Weighted clusters for the Kitaev–Heisenberg model on the honeycomb lattice, K = −1, J = 0.1

Spins 1/2 with Pauli matrices σ = (X, Y, Z) sit on the infinite honeycomb lattice. Its 2D cell has two sites (A1, A2), and A2(−1,0) is A2 shifted by (−1,0) cells. Each cell's three bonds are equivalent, with K = −1: x-bond A1–A2; y-bond A1–A2(−1,0); z-bond A1–A2(0,−1).
H = Σ K σᵞᵢσᵞⱼ + J Σ σᵢ·σⱼ counts each bond once, with J = 0.1. Here γ is the bond's own axis. Bound the ground-state energy per site, e.

Bounds are rounded outwards (lower ones down, upper ones up), and a tiny safety margin can shift even round values. Unless stated otherwise, gaps and percentages come from the printed numbers.

Let k be the mean of ⟨σᵞσᵞ⟩ over the bonds and c that of ⟨σ·σ⟩ over the bonds. Then e = −1.5 k + 0.15 c. A symmetry that permutes the bonds' axes permutes X, Y and Z with them, by a rotation that includes time reversal if the permutation is odd. One bond is diagonal in Bell states, with levels 0.7, 1.1, −0.9, −0.9. Term by term, e ≥ −(3/2) × 0.9 = −1.3500.

Any state bounds e from above. These repeat a unit along the given cell vectors, perhaps with commuting or disjoint gates on top, so that interval arithmetic can evaluate them on the infinite lattice.
optimized unit | repeated by | e ≤
four unentangled spins | (1,0) (1,−2) | −0.55 + 10⁻⁶
four spins with 6 commuting gates exp(−iθSᶻSᶻ), one a bond, in local axes | (1,0) (1,−2) | −0.6966
one 14-site cluster | (3,−4) (1,1) | −0.6893
one 16-site cluster joined by four 4-site gates | (3,−2) (1,2) | −0.7086

For Anderson's cluster bound, spread one cell's total couplings, −3 for k and 0.3 for c, over the matching terms in a cluster, to make an operator W. Averaged over its symmetry copies, ⟨W⟩ = 2e in the ground state, so e ≥ λ/2 for its lowest eigenvalue λ. The weights can be tuned, and other terms added with weights that cancel over equivalent places, since neither changes that average. These are six of 29 clusters tried with tuned weights, each the best trade-off of bound and simplicity in its size range, except III, picked as a weaker contrast:
I, A1 with its three neighbours: A1, A2, A2(−1,0), A2(0,−1)
II, a bond with its four neighbours: A1, A2, A1(1,0), A1(0,1), A2(−1,0), A2(0,−1)
III, a hexagon: A1, A2, A1(1,0), A2(1,−1), A1(1,−1), A2(0,−1)
IV, A1 with its three neighbours and five further sites: A1, A2, A2(−1,0), A2(0,−1), A1(−1,0), A1(0,−1), A2(−1,−1), A1(1,−1), A1(−1,1)
V, A1 with its three neighbours and seven further sites: A1, A2, A2(−1,0), A2(0,−1), A1(−1,0), A1(0,−1), A2(−1,−1), A1(1,−1), A1(−1,1), A1(1,0), A1(0,1)
VI, A1 with its three neighbours and eight further sites: A1, A2, A2(−1,0), A2(0,−1), A1(1,−1), A1(−1,1), A1(−1,0), A1(0,−1), A1(1,0), A1(0,1), A2(1,−1), A2(−1,1)

The table has certified lower bounds on e, with the number of free weights in brackets. The gap is from a row's best bound to the best trial state's energy, relative to that energy's magnitude, 0.7086.
cluster | sites | bonds | equal weights | tuned weights | added pair terms | added four-site terms | gap | seconds
I | 4 | 3 | −0.8229 | none free | none free | none free | 16% | <0.1
II | 6 | 5 | −0.8461 | −0.8005 (2) | −0.7891 (7) | −0.7891 (14) | 11% | 0.3
III | 6 | 6 | −0.9038 | none free | none free | none free | 28% | 0.1
IV | 9 | 9 | −0.8377 | −0.7816 (8) | −0.7724 (48) | not run | 9.0% | 3
V | 11 | 11 | −0.8083 | −0.7651 (10) | −0.7508 (75) | not run | 6.0% | 25
VI | 12 | 13 | −0.8123 | −0.7625 (12) | −0.7496 (92) | not run | 5.8% | 38
On VI, tuned weights close 48% of the gap from −0.8123 and added pair terms 12%. The 4 sites of I beat the 6 of III by 0.0809.

Number the sites of VI from 1 to 12. Each row's terms share its weight evenly.
for | terms | equal weight | mean in a ground state of that W | tuned weight
k | 1–2 | −3/13 | 0.534 | −0.56
k | 1–3, 1–4 | −6/13 | 0.417 | −1.08
k | 2–9, 2–10 | −6/13 | 0.533 | −0.42
k | 3–6, 4–5 | −6/13 | 0.445 | −0.42
k | 3–7, 4–8 | −6/13 | 0.758 | −0.39
k | 5–11, 6–12 | −6/13 | 0.703 | −0.06
k | 9–11, 10–12 | −6/13 | 0.633 | −0.07
c | 1–2 | 3/130 | 0.388 | 0.06
c | 1–3, 1–4 | 3/65 | 0.078 | 0.09
c | 2–9, 2–10 | 3/65 | 0.237 | 0.04
c | 3–6, 4–5 | 3/65 | 0.018 | 0.04
c | 3–7, 4–8 | 3/65 | 0.685 | 0.05
c | 5–11, 6–12 | 3/65 | 0.618 | 0.01
c | 9–11, 10–12 | 3/65 | 0.531 | 0.01
Equal weights let k be 0.417 on 1–3 but 0.758 on the equivalent 3–7. Tuning gives these two terms the weights −0.54 and −0.20, and both means become 0.542 in a mixture of the tuned W's lowest states. With these rounded weights, interval Cholesky factorization proves W ≥ −1.5255, so e ≥ −0.7628. The table's −0.7625 comes from a separate certificate, with the weights tuned to seven decimals.

That optimum still tells apart operators that the lattice makes equivalent. Added terms equalize the sets (a), (b) and (c) in turn, each the best of up to four tried, using 40 of the 80 further free weights.
set | added terms | mean just before its turn | weight
(a) | Y₁Y₅, Z₁Z₆ | −0.216 | −0.0557
(a) | Y₁Y₆, Z₁Z₅ | −0.025 | 0.0221
(a) | X₁X₇, X₁X₈ | −0.329 | −0.0557
(a) | Y₁Y₇, Z₁Z₈ | −0.219 | 0.0292
(a) | X₁X₉, X₁X₁₀ | 0.003 | 0.0269
(a) | Y₁Y₉, Z₁Z₁₀ | −0.241 | −0.0471
(a) | X₂X₃, X₂X₄ | −0.200 | 0.0274
(a) | Y₂Y₃, Z₂Z₄ | −0.162 | 0.0129
(a) | Y₂Y₁₁, Z₂Z₁₂ | −0.189 | 0.0474
(a) | Y₂Y₁₂, Z₂Z₁₁ | −0.276 | 0.0041
(a) | Y₃Y₄, Z₃Z₄ | −0.111 | 0.0196
(a) | X₃X₁₂, X₄X₁₁ | −0.245 | 0.0035
(a) | Y₄Y₁₁, Z₃Z₁₂ | −0.140 | 0.0478
(a) | X₆X₇, X₅X₈ | −0.418 | −0.035
(a) | Y₅Y₈, Z₆Z₇ | −0.116 | −0.0251
(a) | X₅X₉, X₆X₁₀ | −0.029 | 0.0047
(a) | Y₆Y₁₀, Z₅Z₉ | −0.076 | 0.0023
(a) | Y₇Y₈, Z₇Z₈ | −0.053 | 0.0002
(a) | Y₉Y₁₀, Z₉Z₁₀ | −0.437 | −0.0295
(b) | Y₁Y₂, Z₁Z₂ | −0.088 | −0.0002
(b) | X₁X₃, X₁X₄ | −0.087 | 0.0109
(b) | Y₁Y₄, Z₁Z₃ | −0.089 | 0.0149
(b) | X₂X₉, X₂X₁₀ | −0.137 | −0.0205
(b) | Y₂Y₁₀, Z₂Z₉ | −0.039 | 0.0177
(b) | X₄X₅, X₃X₆ | −0.041 | 0.0231
(b) | Y₃Y₆, Z₄Z₅ | −0.135 | −0.018
(b) | Y₃Y₇, Z₄Z₈ | −0.141 | −0.0224
(b) | Y₄Y₈, Z₃Z₇ | −0.035 | 0.0152
(b) | Y₅Y₁₁, Z₆Z₁₂ | −0.213 | −0.0173
(b) | Y₆Y₁₂, Z₅Z₁₁ | 0.037 | 0.0067
(b) | X₉X₁₁, X₁₀X₁₂ | 0.039 | 0.0058
(b) | Y₉Y₁₁, Z₁₀Z₁₂ | −0.215 | −0.0159
(c) | X₁X₅, X₁X₆ | 0.119 | 0.0072
(c) | Y₁Y₈, Z₁Z₇ | 0.097 | 0.0061
(c) | Y₁Y₁₀, Z₁Z₉ | 0.088 | 0.0056
(c) | Y₂Y₄, Z₂Z₃ | 0.059 | −0.018
(c) | X₂X₁₁, X₂X₁₂ | 0.098 | −0.0014
(c) | X₃X₄ | 0.115 | −0.0059
(c) | Y₃Y₁₂, Z₄Z₁₁ | 0.079 | −0.0006
(c) | Y₆Y₇, Z₅Z₈ | 0.094 | 0
(c) | Y₅Y₉, Z₆Z₁₀ | 0.118 | 0.0055
(c) | X₇X₈ | 0.358 | 0.0016
(c) | X₉X₁₀ | 0.066 | −0.0001
The 14 earlier weights are now −0.5829, −1.148, −0.4298, −0.4314, −0.4083, −0.0003, 0.0007, 0.0807, 0.1578, 0.027, 0.0361, 0.0227, −0.0113, −0.013. With this rounding, W ≥ −1.5013, so e ≥ −0.7507, a gain of 0.0121. With unrounded weights, the three steps bring 74%, 23% and 3% of the gain. The table's −0.7496 comes from a separate certificate, with all 92 free weights tuned to seven decimals.

The best lower bound is the table's entry for VI with added pair terms, whose certificate isn't printed. So −0.7496 ≤ e ≤ −0.7086, which is 0.1586 to 0.1996 below the unentangled state's −0.55. Diagonalizing 16 sites with periods (3,−2) (1,2) gives an uncertified −0.7213.
uncertified mean | optimum of cluster VI | best trial state | difference × coefficient in e
k | 0.5387 | 0.4915 | 0.0708
c | 0.3900 | 0.1910 | −0.0299
The last column adds up to 0.0409, which differs from cluster VI's gap of 0.0410 owing to rounding.

Retuning cluster V, without added terms, at other values of J gives these bounds, beside its uncertified means:
J | e ≥ | k | c
−0.5 | −1.4271 | 0.51 | 0.89
−0.3 | −1.1673 | 0.53 | 0.84
−0.1 | −0.9280 | 0.54 | 0.75
0.3 | −0.7074 | 0.48 | 0.04
0.5 | −0.7501 | 0.33 | −0.33
0.9 | −1.3534 | −0.43 | −1.49
Used as a trial state at another J, the original ground state has energy e + (1.5 c)(J − 0.1), which can't be below that row's bound. Since e ≤ −0.7086, J = 0.3 gives c ≥ (−0.7074 + 0.7086)/0.3 ≥ 0.004 and J = −0.1 gives c ≤ (−0.9280 + 0.7086)/(−0.3) ≤ 0.732.